34 particles with the Coulomb repulsion 1/r in a periodic 2D cell

34 identical classical particles lie in a periodic cell of area 34, which is a 1 : √3 rectangle. They and their images interact by v(r) = 1/r, in a uniform neutralizing background. Enclose e₀, the least value of the energy per particle e.

Bounds, including those on the frustration, are rounded outwards (lower ones down, upper ones up) after allowing for numerical error, which can move even a round value. Gaps come from the printed bounds.

The edges are 4.431, 7.674, and the wave exp(2πik·x) with indices (n₁ n₂) has k² = q/58.89, where q = 3n₁² + n₂². Take Ewald's split v = s + w with s = erfc(√π r)/r, and let a hat denote the Fourier transform. Then e = b + ½ Σ s(r) + ½ Σ m ŵ(k). The first sum is over a particle's partners and images, averaged over particles, and the second over k ≠ 0, with m = |Σ exp(2πik·x)|²/1156. The constant is b = [−ŝ(0) − w(0)]/2 = −2. Both sums are nonnegative, so e₀ ≥ −2.0001.

A Bravais lattice fits if its reciprocal basis has integer indices with determinant ±34. The best found are:
basis | q | first three r (partners) | ½ Σ s | ½ Σ m ŵ | e, at most
(4 −3) (2 7) | 57, 61 | 0.984 (2), 1.018 (2), 1.379 (2) | 0.02502 | 0.02502 | −1.9499
(1 7) (5 1) | 52, 76 | 0.94 (2), 1.136 (2), 1.194 (2) | 0.0259 | 0.0259 | −1.9482
(4 −2) (1 8) | 52, 67 | 0.94 (2), 1.067 (2), 1.373 (2) | 0.027303 | 0.027303 | −1.9453
(4 −1) (2 8) | 49, 76 | 0.912 (2), 1.136 (2), 1.257 (2) | 0.0296 | 0.0296 | −1.9408
The best of 304 numerical descents is lower by 0.0057. A particle's nearest partners average 0.29 at 0.94–0.96, 0.12 at 0.97, 1.12 at 0.99–1.03, 3.18 at 1.05–1.10, 0.12 at 1.12 and 0.24 at 1.14, and its verified energy gives e₀ ≤ −1.9556.

Following Delsarte and Yudin, move a function g(x) = Σ g_k cos(2πk·x)/34 from the first sum to the second. Both stay nonnegative if g lies below s summed over images and g_k ≥ −ŵ(k), and the bound rises by [g₀ − g(0)]/2. Linear programs find g, and Taylor bounds on boxes prove the inequality. Gaps are relative to the 0.0444 between b and the upper bound. Unused waves have g_k = 0, so their ½ Σ m ŵ is dropped, which is listed for the best trial on the same scale. The relaxed (dual) optimum can give an unused wave an impossible m ≤ −0.002, and the first with k² < 5.5 is named.
q up to | waves | lower bound | gap | dropped | violated | seconds
19 | 36 | −1.9968 | 93% | 50% | m(2 3) = −0.82 | 0.1
39 | 74 | −1.9835 | 63% | 48% | m(3 4) = −0.68 | 0.2
64 | 120 | −1.9765 | 47% | 8.5% | m(5 0) = −0.022 | 0.5
129 | 238 | −1.9601 | 10% | under 0.1% | m(2 11) = −0.18 | 0.8
196 | 364 | −1.9596 | 9.0% | under 0.1% | m(1 14) = −0.13 | 1.3
292 | 532 | −1.9596 | 9.0% | under 0.1% | m(5 15) = −0.070 | 1.2
So −1.9596 ≤ e₀ ≤ −1.9556.

Some waves of the best certificate, with m averaged over those related by symmetry (uncertified; 0 means zero within the solvers' tolerance):
indices | number | q | k | ŵ | ŵ + g_k | m, relaxed | m, trial
(0 1) | 2 | 1 | 0.130 | 5.71 | 5.76 | 0 | 2×10⁻⁶
(1 0) | 2 | 3 | 0.226 | 2.53 | 2.57 | 0 | 5×10⁻⁷
(0 2) | 2 | 4 | 0.261 | 1.97 | 2.01 | 0 | 6×10⁻⁷
(2 4) | 4 | 28 | 0.690 | 0.122 | 0.101 | 0 | 0.0024
(0 7) | 2 | 49 | 0.912 | 0.0244 | 0.00938 | 0 | 7×10⁻⁶
(4 1) | 4 | 49 | 0.912 | 0.0244 | 0.00625 | 0 | 1×10⁻⁵
(1 7) | 4 | 52 | 0.940 | 0.0197 | 0.00555 | 0 | 8×10⁻⁶
(3 5) | 4 | 52 | 0.940 | 0.0197 | 0.00463 | 0 | 0.0031
(4 2) | 4 | 52 | 0.940 | 0.0197 | 0.0036 | 0 | 0.00086
(4 3) | 4 | 57 | 0.984 | 0.0139 | 0.0012 | 0 | 0.071
(2 7) | 4 | 61 | 1.018 | 0.0105 | 0 | 0.051 | 0.23
(3 6) | 4 | 63 | 1.034 | 0.00921 | 0 | 0.084 | 0.53
(0 8) | 2 | 64 | 1.042 | 0.00861 | 0 | 0.28 | 8×10⁻⁵
(4 4) | 4 | 64 | 1.042 | 0.00861 | 0 | 0.49 | 0.051
(1 8) | 4 | 67 | 1.067 | 0.00703 | 0 | 0.15 | 0.0041
(4 5) | 4 | 73 | 1.113 | 0.00472 | 0 | 0.24 | 0.0040
(5 0) | 2 | 75 | 1.129 | 0.00414 | 2.0×10⁻⁵ | 0 | 0.0002
(2 8) | 4 | 76 | 1.136 | 0.00388 | 0 | 0.028 | 0.085
(3 7) | 4 | 76 | 1.136 | 0.00388 | 0 | 0.023 | 0.0062
(5 1) | 4 | 76 | 1.136 | 0.00388 | 0 | 0.14 | 0.25
(5 2) | 4 | 79 | 1.158 | 0.00319 | 0 | 0.031 | 0.068
Over all waves, and from unrounded values, the trial's ½ Σ (ŵ + g_k) m is 61% of the gap, with 13% from (2 4), and its pairs' s − g is the rest.

The infinite triangular crystal has e = −1.960516. This cell provably frustrates it, by between 0.00091 and 0.0050 per particle.